Bounds on the charge gap of a C₁₀H₁₀ non-Kekulé diradical with one triangle in the Pariser–Parr–Pople model

The molecule is C₁₀H₁₀, with the SMILES [CH2]C(=C)C(=C)C([CH2])=C1C=C1. Its 10 carbons, numbered in that order, have one π orbital each, and the 10 bonds are 1–2–3, 4–5, 6–7, 8–9–10, 2–4, 4–6, 6–8 and 8–10. The Hamiltonian is H = −t Σ hᵢⱼ + U Σ nᵢ↑nᵢ↓ + Σ Vᵢⱼ(nᵢ − 1)(nⱼ − 1), where hᵢⱼ = Σσ (c†ᵢσ cⱼσ + h.c.) hops along a bond. Here t = 2.4 eV and U = 11.13 eV. The geometry is idealized as flat, with bonds of 1.4 Å, regular rings, radial bonds from the rings and 120° angles in the chains; 1–2–4–5, 2–4–6–8 and 4–6–8–9 are trans. The last sum has each pair of atoms once. At r Å apart, Vᵢⱼ is the Mataga–Nishimoto form U/(1 + Ur/14.4) rounded to 0.01 eV, which at the shortest distances gives 5.35 eV at 1.40 Å, 3.87 eV at 2.425 Å and 3.60 eV at 2.705 Å.

E(N) is the lowest energy of this finite lattice model with N π electrons and any spin. We bound Δ = E(11) + E(9) − 2E(10), the model's ionization energy less its electron affinity.

Bounds are rounded outwards (lower ones down, upper ones up). Differences and percentages come from the printed numbers.

The Hückel levels are −5.6506, −4.5738, −2.8354, −1.4066, 0, 1.0885, 2.0050, 2.4000, 3.7412 and 5.2318 eV, so 10 free electrons close a shell below a gap of 1.0885 eV. Atom by atom, the frontier orbitals are (0.71, 0, −0.71, 0, 0, 0, 0, 0, 0, 0) at 0 eV and (0.11, −0.05, 0.11, −0.20, 0.44, −0.30, 0.66, −0.33, 0.22, 0.22) at 1.0885 eV. The interaction alone is least for occupations such as 1111111110, 1111111111 and 2111111111, with 9, 10 and 11 electrons.

energy | N = 9 | N = 10 | N = 11 | second difference
free electrons | −28.9328 | −28.9328 | −27.8443 | 1.0885
least interaction energy | 0 | 0 | 11.13 | 11.13
best determinant found (upper bounds) | −18.380 | −14.665 | −5.431 | 5.519
Lanczos vector (upper bounds) | −20.151 | −16.389 | −6.774 | 5.853

The Lanczos vectors have spins 1/2, 1 and 3/2. To prove Δ > 0, lower bounds on E(9) and E(11) must add up to more than 2×(−16.389) = −32.778 eV. For each N we minimize ⟨H⟩ over moments for which ⟨A†B⟩ is a positive semidefinite matrix and ⟨A†(Σnᵢ − N)⟩ = 0, and verify the dual solution in interval arithmetic. For N = 9 and 11 every multiplet has a member with total Sᶻ = ½, so that is fixed too. Rung 0 draws A and B from 1, cᵢσ, nᵢ, nᵢ↑nᵢ↓, cᵢ↑cᵢ↓ and the spins Sᵢ, and each later rung adds a family, all together with adjoints, spin-rotated images and i ↔ j.

rung | added | most moments | seconds | E(9) ≥ | E(10) ≥ | E(11) ≥ | Δ ≥ | Δ ≤
0 | – | 615 | 0.9 | −29.332 | −26.995 | −16.251 | −12.805 | 27.065
1 | nᵢ↓cᵢ↑ on the 10 atoms | 885 | 1.5 | −22.943 | −19.744 | −10.950 | −1.115 | 12.563
2 | c†ᵢσ cⱼσ′ and cᵢσ cⱼσ′ on the 10 bonds | 2331 | 19 | −21.212 | −17.622 | −8.878 | 2.688 | 8.319
3 | Sᶻᵢcⱼ↑ + S⁻ᵢcⱼ↓ on the 10 bonds | 3219 | 40 | −20.739 | −17.005 | −8.200 | 3.839 | 7.085

Rung 2 is the first to prove Δ > 0. By the last, 10 electrons are favoured over both 9 and 11 for every chemical potential between −16.389 + 20.739 = 4.350 and −8.200 + 16.389 = 8.189 eV. From rung 2 on, the interaction provably widens the free gap of 1.0885 eV. The last brackets on the three energies are 0.588, 0.616 and 1.426 eV wide, which makes that on Δ 3.246 eV wide, or 55% of the trial states' |Δ|.

Rung 2 gives these bounds when it is told less about the sector.

rung 2 with | E(9) ≥ | E(10) ≥ | E(11) ≥ | Δ ≥ | Δ ≤
no condition on Sᶻ | −21.367 | −17.622 | −8.971 | 2.440 | 8.319
only ⟨Σnᵢ⟩ = N | −21.368 | −17.625 | −8.972 | 2.438 | 8.325

These are some of the last rung's uncertified moments, with the trial states' in brackets.

moment | N = 9 | N = 10 | N = 11
⟨n₁⟩ | 0.948 (0.993) | 1.016 (1.000) | 1.140 (1.024)
⟨n₂⟩ | 0.971 (1.011) | 1.015 (0.999) | 1.082 (0.991)
⟨n₃⟩ | 0.934 (0.974) | 1.018 (1.004) | 1.157 (1.044)
⟨n₄⟩ | 0.980 (1.002) | 1.008 (0.999) | 1.032 (1.054)
⟨n₅⟩ | 0.943 (0.978) | 1.036 (1.022) | 1.132 (1.141)
⟨n₆⟩ | 1.003 (1.004) | 1.049 (1.058) | 1.104 (1.177)
⟨n₇⟩ | 0.903 (0.870) | 1.031 (1.040) | 1.128 (1.195)
Σ⟨nᵢ↑nᵢ↓⟩ | 1.008 (1.097) | 1.291 (1.335) | 1.905 (1.993)

For the plain Hubbard model on the same graph, in units of t, rung 2 gives:

model | E(9) | E(10) | E(11) | Δ ≥ | trial Δ | Δ ≤
Hubbard, U = 1t | [−10.385, −10.297] | [−9.691, −9.545] | [−8.724, −8.644] | −0.019 | 0.149 | 0.441
Hubbard, U = 2t | [−9.135, −8.897] | [−8.026, −7.605] | [−6.472, −6.081] | −0.397 | 0.232 | 1.074
Hubbard, U = 4t | [−7.450, −6.964] | [−5.854, −5.172] | [−3.085, −2.127] | −0.191 | 1.253 | 2.617